The spinless Salpeter equation for two quarks of mass 1.6 GeV in a Cornell potential with a Gaussian contact term

In the continuum in three dimensions (ħ = c = 1, r in GeV⁻¹), H = 2√(p² + 2.56) + V(r), with V = −0.5/r + 0.18r + 0.2e^(−r²). Bound the lowest level E for ℓ = 0, 1 and 3. Gaps are relative to the kinetic energy, without the rest mass.

Bounds are rounded outwards (lower ones down, upper ones up). Gaps and other percentages come from the printed numbers.

Two local substitutes for the root give lower bounds. One is Herbst's inequality, which in the sector ℓ is |p| ≥ C/r with C = 2Γ(ℓ/2 + 1)²/Γ(ℓ/2 + ½)². It's applied after √(p² + 2.56) ≥ s|p| + 1.6√(1 − s²) for any s in [0, 1]. The other uses that the square root is operator monotone: for any φ(r), 2.56 + p² ≥ M = 2.56 + φ′ + (2ℓ + 2)φ/r − φ², so H ≥ V + 2√M if M ≥ 0. From above, the root lies below each tangent (2.56 + p² + μ²)/(2μ), which gives a Schrödinger operator, and Ritz's method can take it exactly in momentum space. All bounds are proved in interval arithmetic. Brackets show the gap to the best bound on the other side.

For ℓ = 0, where the kinetic energy is about 0.361 (uncertified):
- With C = 2/π and s = 0.41, V + 0.82C/r ≥ 0.2752, with its minimum at r ≈ 0.94, and the mass adds about 2.9187, so E ≥ 3.193 (89%).
- φ = 0.5/r gives M = 0.25/r² + 2.56 and E ≥ 3.017 (138%), tightest at r ≈ 0.53.
- φ = 0.26/r + 1.36r/(2 + r) gives M = 0.1924/r² + 2.56 + 3.3728/(2 + r) − 1.36r/(2 + r)² − 1.8496r²/(2 + r)² and E ≥ 3.471 (12%), tightest at r ≈ 0.38 and 2.0.
- φ = 0.07/r + 1.485r/(2 + r) + 0.7e^(−2r) gives M = 0.0651/r² + 2.56 + 4.2471/(2 + r) − 1.485r/(2 + r)² − 2.205225r²/(2 + r)² + 1.302e^(−2r)/r − 1.4e^(−2r) − 2.079r e^(−2r)/(2 + r) − 0.49e^(−4r) and E ≥ 3.496 (5.3%), tightest at r ≈ 0.66 and 2.9.
- The best φ solves a Klein–Gordon problem: a validated node count shows 2.56 + p² ≥ max(3.5087 − V, 0)²/4, so E ≥ 3.5087 (1.8%).
- The nonrelativistic tangent μ = 1.6 adds 3.2 to the level of p²/1.6 + V, at most 0.34975, so E ≤ 3.5498 (11%).
- The tangent μ = 1.77 adds about 3.21633 to the level of p²/1.77 + V, at most 0.31748, so E ≤ 3.5339 (7.0%).
- The radial function e^(−0.83r) has ⟨V⟩ ≈ −0.04871 and ⟨p²⟩ = 0.6889, so Jensen's inequality would put its kinetic term below 3.60495. Its momentum density, ∝ p²/(p² + 0.6889)⁴, gives about 3.57164, so E ≤ 3.5230 (4.0%).
- Polynomials of 4, 6 and 8 terms times e^(−2.5r) give E ≤ 3.5399, 3.5163 and 3.5152 (1.4 s).
So 3.5087 ≤ E ≤ 3.5152, a gap of 1.8%. The last Ritz step gained 17% of that.

For ℓ = 1, where the kinetic energy is about 0.381 (uncertified):
- With C = π/2 and s = 0.42, V + 0.84C/r ≥ 0.77, with its minimum at r ≈ 2.2, and the mass adds about 2.9041, so E ≥ 3.674 (63%).
- φ = 1.5/r gives M = 2.25/r² + 2.56 and E ≥ 3.646 (70%), tightest at r ≈ 2.1.
- φ = 0.25/r + 0.324r e^(−0.1r) gives M = 0.6875/r² + 2.56 + 1.458e^(−0.1r) − 0.0324r e^(−0.1r) − 0.104976r²e^(−0.2r) and E ≥ 3.9027 (2.5%), tightest at r ≈ 1.9 and 4.6.
- φ = 0.103/r + 0.307r e^(−0.1r) + 0.322r/(4 + r²) gives M = 0.298391/r² + 2.56 + 1.471758e^(−0.1r) − 0.0307r e^(−0.1r) − 0.094249r²e^(−0.2r) + 1.543668/(4 + r²) − 0.197708r²e^(−0.1r)/(4 + r²) − 0.747684r²/(4 + r²)² and E ≥ 3.9090 (0.84%), tightest at r ≈ 0.64, 1.8 and 3.7.
- The best φ gives E ≥ 3.91154 (0.17%).
- The nonrelativistic tangent μ = 1.6 adds 3.2 to the level of p²/1.6 + V, at most 0.741703, so E ≤ 3.94171 (7.9%).
- The tangent μ = 1.79 adds about 3.220168 to the level of p²/1.79 + V, at most 0.701218, so E ≤ 3.92139 (2.6%).
- The radial function r e^(−0.84r) has ⟨V⟩ ≈ 0.333724 and ⟨p²⟩ = 0.7056, so Jensen's inequality would put its kinetic term below 3.614195. Its momentum density, ∝ p⁴/(p² + 0.7056)⁶, gives about 3.594694, so E ≤ 3.92842 (4.4%).
- Polynomials of 4, 6 and 8 terms times r e^(−1.5r) give E ≤ 3.9123087, 3.9122027 and 3.9122007 (1.9 s).
So 3.91154 ≤ E ≤ 3.9122007, a gap of 0.17%. The last Ritz step gained 0.30% of that.

For ℓ = 3, where the kinetic energy is about 0.514 (uncertified):
- With C = 9π/8 and s = 0.49, V + 0.98C/r ≥ 1.4607, with its minimum at r ≈ 4.1, and the mass adds about 2.7895, so E ≥ 4.250 (34%).
- φ = 3/r gives M = 12/r² + 2.56 and E ≥ 4.233 (37%), tightest at r ≈ 4.0.
- φ = 0.28/r + 22.5r/(100 + r²) gives M = 1.8816/r² + 2.56 + 189.9/(100 + r²) − 551.25r²/(100 + r²)² and E ≥ 4.4179 (1.2%), tightest at r ≈ 2.5 and 5.1.
- φ = 0.37/r + 8r/(100 + r²) + 0.1484r e^(−0.05r) gives M = 2.4531/r² + 2.56 + 1.225784e^(−0.05r) − 0.00742r e^(−0.05r) − 0.02202256r²e^(−0.1r) + 66.08/(100 + r²) − 2.3744r²e^(−0.05r)/(100 + r²) − 80r²/(100 + r²)² and E ≥ 4.4216 (0.52%), tightest at r ≈ 3.3 and 5.9.
- The best φ gives E ≥ 4.42388 (0.078%).
- The nonrelativistic tangent μ = 1.6 adds 3.2 to the level of p²/1.6 + V, at most 1.269348, so E ≤ 4.46935 (8.8%).
- The tangent μ = 1.86 adds about 3.236344 to the level of p²/1.86 + V, at most 1.196202, so E ≤ 4.43255 (1.7%).
- The radial function r³ e^(−0.97r) has ⟨V⟩ ≈ 0.714114 and ⟨p²⟩ = 0.9409, so Jensen's inequality would put its kinetic term below 3.742139. Its momentum density, ∝ p⁸/(p² + 0.9409)¹⁰, gives about 3.726130, so E ≤ 4.44025 (3.2%).
- Polynomials of 4, 6 and 8 terms times r³ e^(−1.5r) give E ≤ 4.4246626, 4.4242873 and 4.4242808 (2.1 s).
So 4.42388 ≤ E ≤ 4.4242808, a gap of 0.078%. The last Ritz step gained 1.6% of that.

The step from ℓ = 0 to ℓ = 1 is therefore between 0.3963 and 0.4036 GeV.